A ground-state bootstrap for a spin-½ chain with XIZ, ZIX, XX and YY terms

Each site n ∈ ℤ has a spin ½, with Pauli matrices Xₙ, Yₙ, Zₙ, and

H = Σₙ [XₙZₙ₊₂ + ZₙXₙ₊₂ + XₙXₙ₊₁ + YₙYₙ₊₁].

Without a trial state, bound ⟨ZₙZₙ₊₂⟩ and the energy per site, e, in every translation-invariant ground state.

Bounds are rounded outwards (lower ones down, upper ones up). Widths and percentages come from the printed bounds.

A ground state is stationary and no local operator A can lower its energy, so ⟨[H, A]⟩ = 0 and ⟨A†[H, A]⟩ ≥ 0. Here

[H, Xₙ] = 2i(−Yₙ₋₁Zₙ − ZₙYₙ₊₁ + Xₙ₋₂Yₙ + YₙXₙ₊₂),
[H, Yₙ] = 2i(Xₙ₋₁Zₙ + ZₙXₙ₊₁ − Xₙ₋₂Xₙ + Zₙ₋₂Zₙ − XₙXₙ₊₂ + ZₙZₙ₊₂),
[H, Zₙ] = 2i(−Xₙ₋₁Yₙ + Yₙ₋₁Xₙ + XₙYₙ₊₁ − YₙXₙ₊₁ − Zₙ₋₂Yₙ − YₙZₙ₊₂).

A semidefinite program over locally translation-invariant density matrices on four spins gives only ⟨ZₙZₙ₊₂⟩ ≥ −1. Each line adds one equation, or the real part of one inequality, rescaled and with its strings translated to the origin. It was picked for its gain and brevity, from up to 12 violated ones tried at that step. Its value at the previous optimum and the program's new bound follow. Any last steps that gained almost nothing are left out.
- A = X₁ + Z₁ − iX₁Y₂: ⟨4X₁X₂ − 2X₁Z₂ + 6Y₁Y₂ − 2Z₁X₂ − 2Z₁Z₂ + 5X₁Z₃ + 2Y₁Y₃ + 5Z₁X₃ − 4Z₁Z₃⟩ ≤ −2 (was 4.00), and now ⟨ZₙZₙ₊₂⟩ ≥ −0.816.
- A = Y₁: ⟨X₁Z₂ + Z₁X₂ − 2X₁X₃ + 2Z₁Z₃⟩ = 0 (was −3.14), and now ⟨ZₙZₙ₊₂⟩ ≥ −0.687.
- A = X₁X₂ + X₁Z₂ + Z₁Z₂: ⟨2X₁X₂ − X₁Z₂ + 3Y₁Y₂ − 2X₁X₃ + 3X₁Z₃ − 2Y₁Y₃ + 3Z₁X₃ − 2Z₁Z₃⟩ ≤ 0 (was 1.14), and now ⟨ZₙZₙ₊₂⟩ ≥ −0.621.
- A = 2X₁ + 2Z₁ − iX₁Y₂: ⟨10X₁X₂ − 6X₁Z₂ + 18Y₁Y₂ − 6Z₁X₂ − 4Z₁Z₂ − 4X₁X₃ + 11X₁Z₃ + 4Y₁Y₃ + 11Z₁X₃ − 12Z₁Z₃⟩ ≤ −4 (was −2.58), and now ⟨ZₙZₙ₊₂⟩ ≥ −0.601.

Starting afresh from ⟨ZₙZₙ₊₂⟩ ≤ 1:
- A = 2X₁ − 2Z₁ + iX₁Y₂: ⟨10X₁X₂ + 6X₁Z₂ + 18Y₁Y₂ + 6Z₁X₂ − 4Z₁Z₂ + 4X₁X₃ + 11X₁Z₃ + 4Y₁Y₃ + 11Z₁X₃ + 12Z₁Z₃⟩ ≤ −4 (was 12.00), and now ⟨ZₙZₙ₊₂⟩ ≤ 0.886.
- A = Y₁: ⟨X₁Z₂ + Z₁X₂ − 2X₁X₃ + 2Z₁Z₃⟩ = 0 (was 2.53), and now ⟨ZₙZₙ₊₂⟩ ≤ 0.772.
- A = Z₁ − 2X₂ + 2Z₂: ⟨6X₁X₂ + 14Y₁Y₂ + 4Z₁X₂ + 8X₁X₃ + 9X₁Z₃ + 9Z₁X₃ + 8Z₁Z₃⟩ ≤ 0 (was 1.67), and now ⟨ZₙZₙ₊₂⟩ ≤ 0.730.

Starting afresh from e ≤ 2.311:
- A = X₁ + 2iZ₁Y₂: ⟨8X₁X₂ + 10Y₁Y₂ + 13X₁Z₃ + 4Y₁Y₃ + 13Z₁X₃⟩ ≤ −4 (was 31.68), and now e ≤ 0.058.
- A = Y₁: ⟨X₁Z₂ + Z₁X₂ − 2X₁X₃ + 2Z₁Z₃⟩ = 0 (was −1.04), and now e ≤ 0.014.
- A = 2X₁X₂ − Z₁X₂ + 2Z₁Z₂: ⟨5X₁X₂ + 9Y₁Y₂ + 2Z₁X₂ + 4X₁X₃ + 9X₁Z₃ − 8Y₁Y₃ + 9Z₁X₃ + 4Z₁Z₃⟩ ≤ 0 (was 12.67), and now e ≤ 0.001.

The state may be averaged over complex conjugation and over the Pauli strings that commute with H, which settles many equations. With the remaining ones that fit the window (for single strings A within it), and the inequalities of all A on k adjacent spins, the bounds are as follows. Widths are those of e, relative to the estimate |e| ≈ 1.89685 from the trial state below.

spins | k | equations | ⟨ZₙZₙ₊₂⟩ | e | width / |e| | time
3 | 1 | 1 | −0.621 to 0.727 | −2.399 to 0.001 | 127% | 0.06 s
4 | 2 | 1 | −0.557 to 0.711 | −2.399 to −0.467 | 102% | 0.09 s
5 | 3 | 14 | −0.337 to 0.256 | −1.976 to −0.945 | 54% | 0.6 s
6 | 3 | 42 | −0.311 to 0.231 | −1.957 to −0.963 | 52% | 6 s

A matrix-product state of bond dimension 32 has ⟨ZₙZₙ₊₂⟩ = 0.1402 and proves e ≤ −1.89685. On six spins:

conditions | ⟨ZₙZₙ₊₂⟩
equations only | −0.608 to 0.721
equations, k = 1 | −0.543 to 0.663
equations, k = 2 | −0.470 to 0.608
equations, k = 3 | −0.311 to 0.231
e ≤ −1.89685 only | −0.107 to 0.328
equations, k = 3, e ≤ −1.89685 | 0.031 to 0.178

On six spins positivity alone gives e ≥ −1.957, and commutators add nothing to these digits. Without a trial state, the best bounds are −0.311 ≤ ⟨ZₙZₙ₊₂⟩ ≤ 0.231 and −1.957 ≤ e ≤ −0.963. They come from the first table's row for six spins. The programs' certificates are not printed.